Band bottom of a base-centred orthorhombic array of quantum dots with space group Ccce

A particle in the infinite continuum has H = −∇²/(4π²) + V. The cell is spanned by perpendicular vectors of lengths 1, 0.8 and 1.25, with the extra translation (1/2, 1/2, 0). With centres in fractional coordinates, V = −12 in balls of radius 0.11 centred at (0.1, 0.1, 0.1), (0.1, 0.4, 0.4), (0.1, 0.6, 0.9), (0.1, 0.9, 0.6), (0.4, 0.1, 0.6), (0.4, 0.4, 0.9), (0.4, 0.6, 0.4) and (0.4, 0.9, 0.1); and V = 0 elsewhere. Bound its least energy E₀.

Bounds are rounded outwards (lower ones down, upper ones up), and each term in a sum's upper bound is rounded up. Percentage widths come from the printed numbers.

The balls fill f = 16×(4π/3)×0.11³ ≈ 0.0892045 of the cell. So ⟨V⟩ ≈ −1.0705, its variance is σ² ≈ 11.70, and −12 ≤ E₀ ≤ −1.07. Wave vectors are listed in the reciprocal basis, so exp(2πi G·r) is periodic for integers G = (h, j, l) with h + j even, and |G|² = h² + 1.5625j² + 0.64l². The ground state is periodic, and every wave but the constant has kinetic energy t = |G|² ≥ 0.64. Temple's bound fails, since 0.64 − 12 doesn't exceed ⟨V⟩. Capping all those t at 0.64 lowers H to 0.64 + V minus 0.64 times the projector on the constant. So E is a lower bound if 0.64 + V − E is positive, with harmonic mean at least 0.64. At E = −11.42 that mean is 1/(0.0892045/0.06 + 0.9107955/12.06) ≈ 0.6401.

The Fourier coefficients are V(G) = V f F S, where F = 3(sin x − x cos x)/x³ at x = 2π|G| × radius, and S is the mean of exp(−2πi G·r) over the centres. Let w sum |V(G)|² over a set of equivalent G, so that by Parseval the w total σ². Among the first shells, it vanishes for (0, 0, 1), (1, 1, 0), (2, 0, 1) and (0, 0, 3). Off the constant, H ≥ t − 12, so by the Schur complement any E below −11.36 with Σ w/(t − 12 − E) ≤ ⟨V⟩ − E is a lower bound. Try E = −11.37, with F and w calculated from unrounded values:

G | count | t | x | F | S | w | w/(t − 0.63) ≤
(0, 0, 2) | 2 | 2.56 | 1.11 | 0.883 | 0.309 | 0.171 | 0.089
(1, 1, 1) | 8 | 3.2025 | 1.24 | 0.855 | −0.280 | 0.524 | 0.204
(2, 0, 0) | 2 | 4 | 1.38 | 0.822 | 0.309 | 0.148 | 0.044
(1, 1, 2) | 8 | 5.1225 | 1.56 | 0.776 | −0.452 | 1.128 | 0.252

The remaining 9.73, or 83% of σ², has t ≥ 6.25 and adds at most 1.732. The total, 2.321, is under ⟨V⟩ − E ≥ 10.299, so E₀ ≥ −11.37, which beats −11.42.

In real space, cut out a ball of radius 0.156 around each dot, with a free (Neumann) wall, which can only lower the energy. These don't overlap, and H ≥ 0 between them. At E = −5.51 the radial solution sin(qr)/r has q ≈ 16.01, no node, and u′/u ≈ −12.17 at r = 0.11. The outer solution, with decay rate 14.749 and no slope at the wall, has the lower value −12.18 there. Joined, they make a positive u with Hu ≥ Eu, so E₀ ≥ −5.51, which is better than −11.37.

Now keep all waves below t = Λ, and write [g] for a function's matrix in them. Schur's bound subtracts ([V²] − [V]²)/(Λ − 12 − E) from [V]. Capping the kinetic energy at Λ replaces [V] by [1/(Λ + V − E)]⁻¹ − Λ + E, since a positive g is at least [1/g]⁻¹. Either way, E is a lower bound if t plus that matrix has no eigenvalue below E.

waves | Λ | Ritz (upper) | Schur | capped | width/(⟨V⟩ − E₀) | time
1 | 0.640 | −1.07 | −12.40 | −11.42 | 437% | 6 ms
17 | 4 | −1.26 | −10.78 | −8.56 | 308% | 5 ms
43 | 8.32 | −1.62 | −8.05 | −5.95 | 183% | 8 ms
157 | 17.6 | −2.93 | −4.98 | −4.12 | 50% | 35 ms
399 | 33.3 | −3.39 | −3.78 | −3.69 | 13% | 0.2 s
979 | 61.6 | −3.44 | −3.58 | −3.57 | 5.5% | 2.1 s

So −3.57 ≤ E₀ ≤ −3.44. The table's percentages take ⟨V⟩ − E₀ as 2.3695. From 157 waves on, the width falls about as Λ^−1.8. The Ritz state has kinetic energy 3.4, and 57% of its weight in the balls, which fill 8.9%.

Second-order perturbation theory has Σw/t ≈ 0.067 + 0.164 + 0.037 + 0.220, plus at most 1.557. Its energy, in [−3.12, −1.55], is provably too high.

At other strengths:

V scaled by | ⟨V⟩ | capped, one wave | E₀ from 399 waves
−1 | 1.07 | 0.05 | [0.503, 0.534]
0.25 | −0.27 | −2.44 | [−0.357, −0.349]
1 | −1.07 | −11.42 | [−3.69, −3.39]
4 | −4.28 | −47.42 | [−35.6, −32.5]